Weighted cluster bounds for the extended Hubbard model on a chain with triangles and four sites per cell at n = 1

Spin-½ electrons move on an infinite one-dimensional lattice with sites A, B, C and D in each cell. Each cell's bonds, with the far end's cell offset in brackets, are of five types:
  α: A–D
  β: B–C
  γ: B–D
  δ: C–D
  ζ: C–D(1)
Coordination numbers are 1 for A, 2 for B, 3 for C, and 4 for D.

  H = Σ_bonds [−t T_ij + V q_i q_j] + Σ_sites (U/2) q_i²,

with T_ij = Σ_σ (c†_iσ c_jσ + h.c.) and q_i = n_i − 1. Here t = 1, V = −0.5 and U = 4. There is n = 1 electron per site, and e is the ground-state energy per site. How well do clusters of 2 to 7 sites bound e from below?

Bounds are rounded outwards (lower ones down, upper ones up), and levels are rounded down unless marked “about”. Unless stated otherwise, gaps and percentages come from the printed numbers.

Single bonds. Sharing each site's terms equally among its bonds writes H as a sum of two-site operators h.
  α, 1 per cell (1 = A, 2 = D): h = −T_12 − 0.5 q_1 q_2 + 2 q_1² + 0.5 q_2². With N = 0 to 4 electrons the lowest levels are 2, 0, −1, 0 and 2.
  β, 1 per cell (1 = B, 2 = C): h = −T_12 − 0.5 q_1 q_2 + q_1² + (2/3) q_2². The levels are 7/6, 5/6 − (1/6)√37 ≥ −0.1805, 13/12 − (1/12)√745 ≥ −1.1913, 5/6 − (1/6)√37 ≥ −0.1805 and 7/6.
  γ, 1 per cell (1 = B, 2 = D): h = −T_12 − 0.5 q_1 q_2 + q_1² + 0.5 q_2². The levels are 1, 0.75 − 0.25√17 ≥ −0.2808, 1 − √5 ≥ −1.2361, 0.75 − 0.25√17 ≥ −0.2808 and 1.
  δ, 1 per cell (1 = C, 2 = D): h = −T_12 − 0.5 q_1 q_2 + (2/3) q_1² + 0.5 q_2². The levels are 2/3, 7/12 − (1/12)√145 ≥ −0.4202, −4/3, 7/12 − (1/12)√145 ≥ −0.4202 and 2/3.
  ζ, 1 per cell (1 = C, 2 = D): the same h as δ.
The minima add, so e ≥ [−1 − 1.1913 − 1.2361 − 1.3334 − 1.3334]/4 ≥ −1.5236.

Upper bounds come from trial states. Uncorrelated sites, filled at random so as to minimize just the on-site terms, have energy 0. A Hartree–Fock state (local spins up to 0.45, a net spin of 0.08 per site) gives e ≤ −0.4475. Matrix-product states of bond dimension 16 and 40 give e ≤ −0.5663 and −0.5674. A gap is the distance from a lower bound to −0.5674, relative to the energy 0.5674 gained over the uncorrelated sites.

Anderson's clusters. Averaging a ground state over the lattice's symmetries keeps its energy and gives equivalent terms equal means. So if a cluster operator h has the same total coefficient, for each type of term, as one cell of H − μ Σ q_i, then 4e = ⟨h⟩, which is at least the lowest level λ of h over all sectors of particle number and Sᶻ. Each bound has its own best μ, and a cluster's means refer to a mixture of the lowest states of h with the right density. Several clusters (I, II, …) may share h, and then their λ add. In equal sharing, each of them counts once for every symmetric copy that it has per cell. The table gives the lower bound on e when each total is shared equally, and when the shares are optimized. Sites are named by position, so B1 is site B of cell 1.
row | sites | shape | bonds | largest sector | equal weights | optimized | gap | seconds
(a) | B0 C0 D0; C0 A1 D1 | triangle; path | 1β 1γ 1δ; 1α 1ζ | 9 | −0.7810 | −0.7591 | 34% | <0.1
(b) | A0 B0 C0 D0; B0 C0 D0 D1 | triangle, one dangling site; triangle, one dangling site | 1α 1β 1γ 1δ; 1β 1γ 1δ 1ζ | 36 | −0.8498 | −0.7088 | 25% | 0.2
(c) | C0 A1 B1 C1 D1 | triangle, two dangling sites | 1α 1β 1γ 1δ 1ζ | 100 | −0.6742 | −0.6602 | 16% | <0.1
(d) | A0 B0 C0 D0 A1 D1 | triangle, three dangling sites | 2α 1β 1γ 1δ 1ζ | 400 | −0.6594 | −0.6511 | 15% | 0.5
(e) | C0 A1 B1 C1 D1 D2 | triangle, three dangling sites | 1α 1β 1γ 1δ 2ζ | 400 | −0.6663 | −0.5915 | 4.2% | 0.5
(f) | B0 C0 D0 A1 B1 C1 D1 | two triangles, one dangling site | 1α 2β 2γ 2δ 1ζ | 1225 | −0.6655 | −0.5786 | 2.0% | 2
With equal weights (b) and (f) each lose to some smaller cluster. Optimized, (d) with 6 sites beats every equal-weight row.

Number the sites as listed, from 1. Row (a) has bonds β 12, γ 13, δ 23 in I and α 23, ζ 13 in II. Its optimized weights, at μ = −0.08, round to
  h on I = −T_12 − T_13 − T_23 + 2 q_1² + 1.26 q_2² + 0.77 q_3² − 0.5 q_1 q_2 − 0.5 q_1 q_3 − 0.5 q_2 q_3 + 0.08 q_1 − 0.5 q_2 − 0.75 q_3.
  h on II = −T_23 − T_13 + 2 q_2² + 0.74 q_1² + 1.23 q_3² − 0.5 q_2 q_3 − 0.5 q_1 q_3 + 0.08 q_2 + 0.58 q_1 + 0.83 q_3.
With 0, 1, 2, … electrons the lowest levels are about 3.70, 0.96, −1.525, −1.524, −1.26, −0.34, 1.36 on I; 1.48, −0.43, −1.480, −1.513, −0.36, 1.86, 4.46 on II. The proved minima give e ≥ [−1.5248 − 1.5132]/4 = −0.7595. A separate certificate, not shown, has less rounded coefficients, and its own minima over all particle numbers give −0.7591.

Row (c) has bonds α 25, β 34, γ 35, δ 45, ζ 15. In its certificate, at μ = −0.06, h is the sum over rows of the coefficient times the average of the operators.
operators | equal share | mean at equal shares (uncertified) | optimized coefficient, rounded
q_i² on C, total 2:
  q_1² | 1/2 | 0.21 | 0.76
  q_4² | 1/2 | 0.24 | 1.24
q_i on C, total 0.06:
  q_1 | 1/2 | 0.09 | 0.63
  q_4 | 1/2 | −0.09 | −0.57
The terms that leave no choice add −T_25 − T_34 − T_35 − T_45 − T_15 + 2 q_2² + 2 q_3² + 2 q_5² − 0.5 q_2 q_5 − 0.5 q_3 q_4 − 0.5 q_3 q_5 − 0.5 q_4 q_5 − 0.5 q_1 q_5 + 0.06 q_2 + 0.06 q_3 + 0.06 q_5.
The levels are about 5.26, 2.36, −0.27, −1.85, −2.607, −2.641, −1.91, −0.70, 1.07, 3.25, 5.74. The proved minimum gives e ≥ −2.6406/4 ≥ −0.6602. Equal weights let ⟨q_1⟩ exceed ⟨q_4⟩ by 0.18, and the optimum brings both to about 0.00.

Reweighting (c) gains 0.0140, or 13% of its gap at equal weights. By the unrounded bounds of separate runs, reweighting only q_i gives 92% of that gain and only q_i² gives 8%.

The gap 0.0928 of (c) splits among the terms of H by the difference of their uncertified means:
term | coefficient per site | mean in the bound | in the best trial state | part of the gap
T_ij on α bonds | −0.25 | 0.86194 | 1.17590 | −0.078
T_ij on β bonds | −0.25 | 1.41074 | 1.19157 | 0.055
T_ij on γ bonds | −0.25 | 0.39908 | 0.48661 | −0.022
T_ij on δ bonds | −0.25 | 0.45014 | 0.43365 | 0.004
T_ij on ζ bonds | −0.25 | 1.28387 | 0.70910 | 0.144
q_i² on A | 0.5 | 0.10987 | 0.14570 | 0.018
q_i² on B | 0.5 | 0.20095 | 0.17678 | −0.012
q_i² on C | 0.5 | 0.20056 | 0.22117 | 0.010
q_i² on D | 0.5 | 0.26720 | 0.24090 | −0.013
q_i q_j on α bonds | −0.125 | −0.06841 | −0.10274 | 0.004
q_i q_j on β bonds | −0.125 | −0.14904 | −0.10313 | −0.006
q_i q_j on γ bonds | −0.125 | −0.02781 | −0.03343 | 0.001
q_i q_j on δ bonds | −0.125 | −0.02923 | −0.02794 | −0.0002
q_i q_j on ζ bonds | −0.125 | −0.14174 | −0.04857 | −0.012

Result: −0.5786 ≤ e ≤ −0.5674, a gap of 2.0%. The lower bound comes from row (f), by a separate certificate that is not shown. The best mean-field energy found, −0.4475, is too high by 0.1199 to 0.1311.